Casimir bounds for Cu₈ as a square antiprism

All 8 sites are Cu²⁺ (s = 1/2). H = Σ J Sᵢ·Sⱼ over 16 bonds (model values, cm⁻¹):
J = 40 on 1–5, 1–6, 2–6, 2–7, 3–7, 3–8, 4–5, 4–8
J = 10 on 1–2, 1–4, 2–3, 3–4, 5–6, 5–8, 6–7, 7–8
Bound E₀, the lowest of its 256 energies, by splitting H into solvable pieces.

Bounds are rounded outwards (lower ones down, upper ones up). Gaps, the slack and its shares come from the printed numbers.

If H is a sum of pieces, E₀ is at least the sum of their lowest eigenvalues. S(A) sums the spins on the sites A, so S(A)² = Σ s(s+1) + 2Σ Sᵢ·Sⱼ. Two such spins of sizes a and b, coupled to c (written a ⊗ b → c), have S(A)·S(B) = [c(c+1) − a(a+1) − b(b+1)]/2. Images are under the 16 symmetries generated by (2 4)(5 6)(7 8), (1 2)(3 4)(5 7) and (1 5 4 8 3 7 2 6).

Minimizing each bond, E₀ ≥ −8×10×(1/2)×(1/2 + 1) − 8×40×(1/2)×(1/2 + 1) = −300. That would need S₁·S(2,4,5,6) = −4×0.75 = −3, below its minimum −1.5.

A star is a site with some of its neighbours. A linear program shares the couplings among stars:
  5 S₁·S(2,5,6) ≥ −5×(1/2)×(3/2 + 1) = −6.25 [16 images]
  10 S₁·S(5,6) ≥ −10×(1/2)×(1 + 1) = −10 [8 images]
Pairs in several pieces get their full J: 2×5 = 10 on 1–2; 2×10 + 4×5 = 40 on 1–5 (and pairs equivalent by symmetry). So E₀ ≥ −16×6.25 − 8×10 = −180. No weights do better: ⟨Sᵢ·Sⱼ⟩ = −0.25 on 1–2, 1–4, 2–3, 3–4, 5–6, 5–8, 6–7, 7–8; −0.5 on 1–5, 1–6, 2–6, 2–7, 3–7, 3–8, 4–5, 4–8 obeys all such inequalities at this energy. But it makes S(1,2,6)² = 2.25 + 2×(−0.25 − 2×0.5) = −0.25, below its minimum 0.75.

Adding triangles:
  10 S₁·S(5,6) ≥ −10×(1/2)×(1 + 1) = −10 [8 images]
  5 S(1,2,6)² ≥ 5×(1/2)×(3/2) = 3.75 [8 images]
Pairs in several pieces get their full J: 4×10 = 40 on 1–5 (and pairs equivalent by symmetry). Subtract the squares' s(s+1) terms, 120×0.75 = 90. So E₀ ≥ −8×10 + 8×3.75 − 90 = −140. Bicliques such as S(1,3)·S(2,4) gain nothing.

Any state's mean energy bounds E₀ from above. A collinear state with 5, 6, 7, 8 down frustrates 1–2, 1–4, 2–3, 3–4, 5–6, 5–8, 6–7, 7–8 and gives −8×10 + 8×2.5 = −60. In a coupled state Sᵢ acts as gᵢS(A) (projection theorem), with g = 1 at first. Joining A to B adds the energy K times the product S(A)·S(B), where K = Σ J gᵢgⱼ over the bonds between them:
  S₃ with S₈, 1/2 ⊗ 1/2 → 0: product (0 − 0.75 − 0.75)/2 = −0.75, K = 40, energy −30.
  S₁ with S₆, 1/2 ⊗ 1/2 → 0: product (0 − 0.75 − 0.75)/2 = −0.75, K = 40, energy −30.
  S₂ with S₇, 1/2 ⊗ 1/2 → 0: product (0 − 0.75 − 0.75)/2 = −0.75, K = 40, energy −30.
  S₄ with S₅, 1/2 ⊗ 1/2 → 0: product (0 − 0.75 − 0.75)/2 = −0.75, K = 40, energy −30.
So E₀ ≤ −4×30 = −120, with S = 0.

method | certified E₀ | relative gap to −131.231
16 bonds | ≥ −300.00 | 129%
+ 88 stars | ≥ −180.00 | 37%
+ 8 triangles | ≥ −140.00 | 6.7%
+ 10 bicliques | ≥ −140.00 | 6.7%
+ mixtures of S(A)², S(B)², S(A)·S(B) (<0.1 s) | ≥ −140.00 | 6.7%
SDP, ⟨O†O⟩ ≥ 0 for O linear in the spins (4 moments, <0.1 s) | ≥ −180.01 | 37%
SDP, O quadratic (26 moments, <0.1 s) | ≥ −131.250 | 0.014%
collinear | ≤ −60.00 | 54%
coupled | ≤ −120.00 | 8.6%
diagonalization (blocks ≤ 28, <0.1 s) | −131.232 to −131.231 | 0

Uncertified ⟨Sᵢ·Sⱼ⟩, averaged over images, in the ground state (coupled state in brackets): 0.172 (0.000) on 1–2, −0.453 (−0.375) on 1–5. The last split's slack, −131.231 + 140 = 8.769, divides among its pieces by how far their means in that state (from unrounded correlations) exceed their minima:
piece | mean | minimum | share with images
10 S₁·S(5,6) | −9.06 | −10 | 86%
5 S(1,2,6)² | 3.906 | 3.75 | 14%

Diagonalization finds S = 0 for the ground state. It puts other total spins, led by 1, above −112.59, so at least 18.641 cm⁻¹ higher.